An SU(N) antiferromagnet on a graph of five sites and six bonds

Each site has one of N colours A, B, …, and Pᵢⱼ swaps two sites. Enclose the lowest eigenvalue E₀ of
  (a) H = 2P₁₂ + P₁₃ + 2P₂₃ + 2P₂₄ + P₃₄ + 4P₃₅, with N = 3
  (b) H = P₁₂ + 2P₁₃ + 2P₂₃ + P₂₄ + 2P₃₄ + P₃₅, with N = 4
  (c) H = P₁₂ + P₁₃ + 4P₂₃ + P₂₄ + P₃₄ + 3P₃₅, with N = 3
  (d) H = P₁₂ + 3P₁₃ + 3P₂₃ + 2P₂₄ + 2P₃₄ + P₃₅, with N = 4

Bounds are rounded outwards (lower ones down, upper ones up). Percentages come from the rounded numbers as printed.

(a) Each swap is ±1, so E₀ ≥ −12. A group of sites is classified by Young diagrams of at most N rows, written by their row lengths. The sum of the swaps of a new site with the group equals the content of the new box, its column minus its row (Jucys and Murphy). Too few colours forbid the lowest contents. The swaps of two new sites with a group add up to their two contents minus their own swap, which must be 1 if their boxes share a row and −1 if they share a column. Split H into the left sides of
  (1/2)(P₁₂ + P₁₃ + P₂₄ + P₃₄) ≥ −1: adding 1 and 4 to {2, 3} gives at least 1 − 2 − 1 from (1, 1), −1 + 0 − 1 from (2)
  (3/2)(P₁₂ + P₂₃ + P₂₄) ≥ −3: site 2's box has content at least 1 − N = −2
  (1/2)(P₁₃ + P₂₃ + P₃₄ + P₃₅) ≥ −1: site 3's box has content at least −2
  (7/2)P₃₅ ≥ −7/2
The shared terms add up: 7/2 + 1/2 = 4 for P₃₅; 1/2 + 3/2 = 2 for P₁₂, P₂₄; 1/2 + 1/2 = 1 for P₁₃, P₃₄; 3/2 + 1/2 = 2 for P₂₃. So E₀ ≥ −17/2 = −8.5.

For an upper bound, take the antisymmetric states of colours ABC on sites 1, 2 and 4; AB on sites 3 and 5. A swap is −1 within a group, and between groups its mean is the chance that the two colours agree. So ⟨H⟩ = 2·(−1) + 1/3 + 2·(1/3) + 2·(−1) + 1/3 + 4·(−1) = −20/3 ≤ −6.6666.

Hence −8.5 ≤ E₀ ≤ −6.6666, a gap of 17% of the trial energy's depth below the spectrum's mean (at 4). Numerically (uncertified) E₀ ≈ −6.8054, so the lower bound has 92% of the slack.

(b) Each swap is ±1, so E₀ ≥ −9. Split H into the left sides of
  P₁₂ + P₁₃ + P₂₄ + P₃₄ ≥ −4: adding 1 and 4 to {2, 3} gives at least −2 − 3 + 1 from (1, 1), −1 + 0 − 1 from (2)
  P₁₃ + P₂₃ + P₃₄ + P₃₅ ≥ −3: site 3's box has content at least −3
  P₂₃ ≥ −1
Here 1 + 1 = 2 for P₂₃, P₁₃, P₃₄. So E₀ ≥ −8.

For an upper bound, take the antisymmetric states of colours ABCD on sites 1, 2, 3 and 4; C on site 5. So ⟨H⟩ = −1 + 2·(−1) + 2·(−1) − 1 + 2·(−1) + 1/4 = −31/4 = −7.75.

Hence −8 ≤ E₀ ≤ −7.75, a gap of 2.5% of the trial energy's depth below the spectrum's mean (at 9/4). Numerically E₀ ≈ −7.8730, so the lower bound has 51% of the slack.

(c) Each swap is ±1, so E₀ ≥ −11. Split H into the left sides of
  P₁₂ + P₂₃ + P₂₄ ≥ −2: site 2's box has content at least −2
  P₁₃ + P₂₃ + P₃₅ ≥ −2: site 3's box has content at least −2
  P₂₃ + P₃₄ + P₃₅ ≥ −2: site 3's box has content at least −2
  P₂₃ + P₃₅ ≥ −2
Here 1 + 1 + 1 + 1 = 4 for P₂₃; 1 + 1 + 1 = 3 for P₃₅. So E₀ ≥ −8.

For an upper bound, take the antisymmetric states of colours AB on sites 1 and 4; ABC on sites 2, 3 and 5. So ⟨H⟩ = 1/3 + 1/3 + 4·(−1) + 1/3 + 1/3 + 3·(−1) = −17/3 ≤ −5.6666.

Hence −8 ≤ E₀ ≤ −5.6666, a gap of 25% of the trial energy's depth below the spectrum's mean (at 11/3). Numerically E₀ ≈ −6.7056, so the lower bound has 55% of the slack.

(d) Each swap is ±1, so E₀ ≥ −12. Split H into the left sides of
  P₁₂ + P₁₃ + P₂₄ + P₃₄ ≥ −4: adding 1 and 4 to {2, 3} gives at least −2 − 3 + 1 from (1, 1), −1 + 0 − 1 from (2)
  P₁₃ + P₂₃ + P₃₄ + P₃₅ ≥ −3: site 3's box has content at least −3
  P₁₃ + 2P₂₃ + P₂₄ ≥ −4
Here 1 + 1 + 1 = 3 for P₁₃; 2 + 1 = 3 for P₂₃; 1 + 1 = 2 for P₂₄, P₃₄. So E₀ ≥ −11.

For an upper bound, take the antisymmetric states of colours ABCD on sites 1, 2, 3 and 4; A on site 5. So ⟨H⟩ = −1 + 3·(−1) + 3·(−1) + 2·(−1) + 2·(−1) + 1/4 = −43/4 = −10.75.

Hence −11 ≤ E₀ ≤ −10.75, a gap of 1.8% of the trial energy's depth below the spectrum's mean (at 3). Numerically E₀ ≈ −10.8437, so the lower bound has 63% of the slack.